Five quantum particles joined as a network of 5 bonds: bounds from springs

Five distinguishable particles of mass 1 move in the two-dimensional continuum at zero total momentum. They are bonded along 12, 24, 25, 34, 35, and H = Σpᵢ²/2mᵢ + Σ_bonds v(r), with ħ = 1. Bound the ground-state energy E for v = −1/r and v = r.

Bounds are rounded outwards (lower ones down, upper ones up), and the constants in their formulas in the safe direction. Percentages come from the printed numbers.

If the kinetic energy is at least Σap², with each p conjugate to its bond, then E is at least the sum of the lowest levels e(a) of ap² + v. The naive split divides each particle's 1/2m equally among its bonds. Any springs kr²/2 on the bonds give a split that wastes nothing: if their ground state has ⟨r²⟩ = D on a bond, then a = kD²/2 and p = Σₗ⟨rₗ·r⟩pₗ/⟨r²⟩ (optimized Hall–Post). In the tables D, a and e are rounded down in turn, and sums count each bond of a row. For k = 1 the normal modes' z = ω² solve (z − 2)(z³ − 8z² + 18z − 10) = 0, and are 0.830, 2, 2.69, 4.48, so Σω = ΣD ≈ 6.082.
bonds | naive a | D | a
12 | 1/2 + 1/6 = 2/3 | 1.328563 | 0.882539
24, 25 | 1/6 + 1/4 = 5/12 | 1.171095 | 0.685731
34, 35 | 1/4 + 1/4 = 1/2 | 1.205561 | 0.726688

For v = −1/r, scaling gives e(a) = −1/a. The best springs obey k ∝ 1/D^(3/2), solved by iteration (0.04 s) and rounded.
bond | naive e | e at k = 1 | tuned k | D | a | e
12 | −1.5000 | −1.1331 | 0.57 | 1.72800 | 0.85100 | −1.1751
24 (×2) | −2.4000 | −1.4583 | 1 | 1.18707 | 0.70456 | −1.4194
34 (×2) | −2.0000 | −1.3762 | 0.94 | 1.23761 | 0.71988 | −1.3892
Summing over bonds gives E ≥ −10.3000 (naive), −6.8021 (k = 1) and −6.7923 (tuned k). Parabolas α + 0.357 kr²/2 that touch v lie above it, so envelope theory gives Σα + Σω ≤ −5.0952 + 5.6859 × √0.357, and E ≤ −1.6979. A Gaussian with variances sD has ⟨H⟩ ≤ 1.4215/s − 5.5072/√s, so E ≤ −5.3340 at s = 0.266. Write it as exp(−ρ²/4s). Any function of this hyperradius ρ sees at most −0.71075∇² − 14.061/ρ in 8 dimensions, the operator that reproduces those terms, so E ≤ −5.6770. A sum of 50 Gaussians reaches −6.3603 (4.9 s).
Thus −6.7923 ≤ E ≤ −6.3603. Relative to the best upper bound, the three splits fall short by 62%, 6.9% and 6.8%, and the envelope misses by 73%. Tuning the springs closes 2% of the gap left at k = 1.

For v = r, scaling gives e(a) ≥ 1.73721 a^(1/3). The best springs obey k ∝ 1/√D, solved by iteration (0.04 s) and rounded.
bond | naive e | e at k = 1 | tuned k | D | a | e
12 | 1.5175 | 1.666340 | 0.92 | 1.381567 | 0.878014 | 1.663487
24 (×2) | 1.2975 | 1.531922 | 1 | 1.174653 | 0.689904 | 1.535024
34 (×2) | 1.3788 | 1.561834 | 0.98 | 1.215883 | 0.724402 | 1.560194
Summing over bonds gives E ≥ 6.8701 (naive), 7.853852 (k = 1) and 7.853923 (tuned k). Parabolas α + 0.9 kr²/2 that touch v lie above it, so envelope theory gives Σα + Σω ≤ 2.8488 + 6.0035 × √0.9, and E ≤ 8.5443. A Gaussian with variances sD has ⟨H⟩ ≤ 1.5009/s + 6.9539 √s, so E ≤ 7.8833 at s = 0.571. Functions of its hyperradius see at most −0.75045∇² + 2.5365 ρ in 8 dimensions, so E ≤ 7.8731. A sum of 50 Gaussians reaches 7.8609 (2.0 s).
Thus 7.853923 ≤ E ≤ 7.8609. Relative to the best upper bound, the three splits fall short by 13%, 0.090% and 0.089%, and the envelope misses by 8.7%. Tuning the springs closes 1% of the gap left at k = 1.